13 particles with the Coulomb repulsion 1/r in a periodic 2D cell

13 identical classical particles lie in a periodic cell of area 13, which is a 1 : 2 rectangle. They and their images interact by v(r) = 1/r, in a uniform neutralizing background. Enclose e₀, the least value of the energy per particle e.

Bounds, including those on the frustration, are rounded outwards (lower ones down, upper ones up). Gaps come from the printed bounds.

The edges are 2.55, 5.099, and the wave exp(2πik·x) with indices (n₁ n₂) has k² = q/26, where q = 4n₁² + n₂². Take Ewald's split v = s + w with s = erfc(√π r)/r, and let a hat denote the Fourier transform. Then e = b + ½ Σ s(r) + ½ Σ m ŵ(k). The first sum is over a particle's partners and images, averaged over particles, and the second over k ≠ 0, with m = |Σ exp(2πik·x)|²/169. The constant is b = [−ŝ(0) − w(0)]/2 = −2. Both sums are nonnegative, and a particle's own images give 6.48×10⁻¹¹, so e₀ ≥ −2.0000.

A Bravais lattice fits if its reciprocal basis has integer indices with determinant ±13. The best found are:
basis | q | first three r (partners) | ½ Σ s | ½ Σ m ŵ | e, at most
(2 −3) (1 5) | 25, 29 | 0.981 (2), 1.056 (2), 1.24 (2) | 0.0235 | 0.0235 | −1.9530
(1 4) (3 −1) | 20, 37 | 0.877 (2), 1.193 (2), 1.256 (2) | 0.035502 | 0.035502 | −1.9289
(2 −1) (1 6) | 17, 40 | 0.809 (2), 1.24 (2), 1.428 (2) | 0.05464 | 0.05464 | −1.8907
(1 3) (3 −4) | 13, 52 | 0.707 (2), 1.414 (4), 1.581 (4) | 0.109 | 0.109 | −1.782
None of 304 numerical descents beats the first.

Following Delsarte and Yudin, move a function g(x) = Σ g_k cos(2πk·x)/13 from the first sum to the second. Both stay nonnegative if g lies below s summed over images and g_k ≥ −ŵ(k), and the bound rises by [g₀ − g(0)]/2. Linear programs find g, and Taylor bounds on boxes prove the inequality. Gaps are relative to the 0.0470 between b and the upper bound. Unused waves have g_k = 0, so their ½ Σ m ŵ is dropped, which is listed for the best trial on the same scale. The relaxed (dual) optimum can give an unused wave an impossible m ≤ −0.002, and the first with k² < 5.5 is named.
q up to | waves | lower bound | gap | dropped | violated | seconds
8 | 14 | −1.9929 | 85% | 50% | m(0 3) = −0.59 | 0.2
17 | 28 | −1.9802 | 58% | 50% | m(1 4) = −0.22 | 0.2
29 | 46 | −1.9663 | 28% | 3.3% | m(1 6) = −0.058 | 0.4
53 | 88 | −1.9569 | 8.3% | under 0.1% | m(0 8) = −0.28 | 0.3
85 | 138 | −1.9566 | 7.7% | under 0.1% | m(4 5) = −0.12 | 0.6
128 | 204 | −1.9566 | 7.7% | under 0.1% | m(3 10) = −0.014 | 0.5
So −1.9566 ≤ e₀ ≤ −1.9530.

Some waves of the best certificate, with m averaged over those related by symmetry (uncertified; 0 means zero within the solvers' tolerance):
indices | number | q | k | ŵ | ŵ + g_k | m, relaxed | m, trial
(0 1) | 2 | 1 | 0.196 | 3.18 | 3.18 | 0 | 0
(0 2) | 2 | 4 | 0.392 | 0.830 | 0.820 | 0 | 0
(1 0) | 2 | 4 | 0.392 | 0.830 | 0.820 | 0 | 0
(1 3) | 4 | 13 | 0.707 | 0.108 | 0.0735 | 0 | 0
(0 4) | 2 | 16 | 0.784 | 0.0628 | 0.0397 | 0 | 0
(2 0) | 2 | 16 | 0.784 | 0.0628 | 0.0241 | 0 | 0
(2 1) | 4 | 17 | 0.809 | 0.0528 | 0.0185 | 0 | 0
(1 4) | 4 | 20 | 0.877 | 0.0318 | 0.00790 | 0 | 0
(2 2) | 4 | 20 | 0.877 | 0.0318 | 0.00560 | 0 | 0
(0 5) | 2 | 25 | 0.981 | 0.0142 | 0 | 0.0065 | 0
(2 3) | 4 | 25 | 0.981 | 0.0142 | 0 | 0.43 | 0.50
(1 5) | 4 | 29 | 1.056 | 0.00768 | 0 | 0.35 | 0.50
(2 4) | 4 | 32 | 1.109 | 0.00489 | 0 | 0.16 | 0
(0 6) | 2 | 36 | 1.177 | 0.00270 | 0 | 0.40 | 0
(3 0) | 2 | 36 | 1.177 | 0.00270 | 0.00045 | 0 | 0
(3 1) | 4 | 37 | 1.193 | 0.00234 | 0 | 0.24 | 0
(1 6) | 4 | 40 | 1.240 | 0.00151 | 0.0018 | 0 | 0
(3 2) | 4 | 40 | 1.240 | 0.00151 | 0 | 0.20 | 0.50
(2 5) | 4 | 41 | 1.256 | 0.00131 | 0.00084 | 0 | 0
(3 3) | 4 | 45 | 1.316 | 0.000741 | 0.00039 | 0 | 0
(1 8) | 4 | 68 | 1.617 | 3.12×10⁻⁵ | 0.00016 | 0 | 0.50
Over all waves, and from unrounded values, the trial's ½ Σ (ŵ + g_k) m is 5% of the gap, with 5% from (1 8), and its pairs' s − g is the rest.

The infinite triangular crystal has e = −1.96052. This cell provably frustrates it, by between 0.0039 and 0.0076 per particle.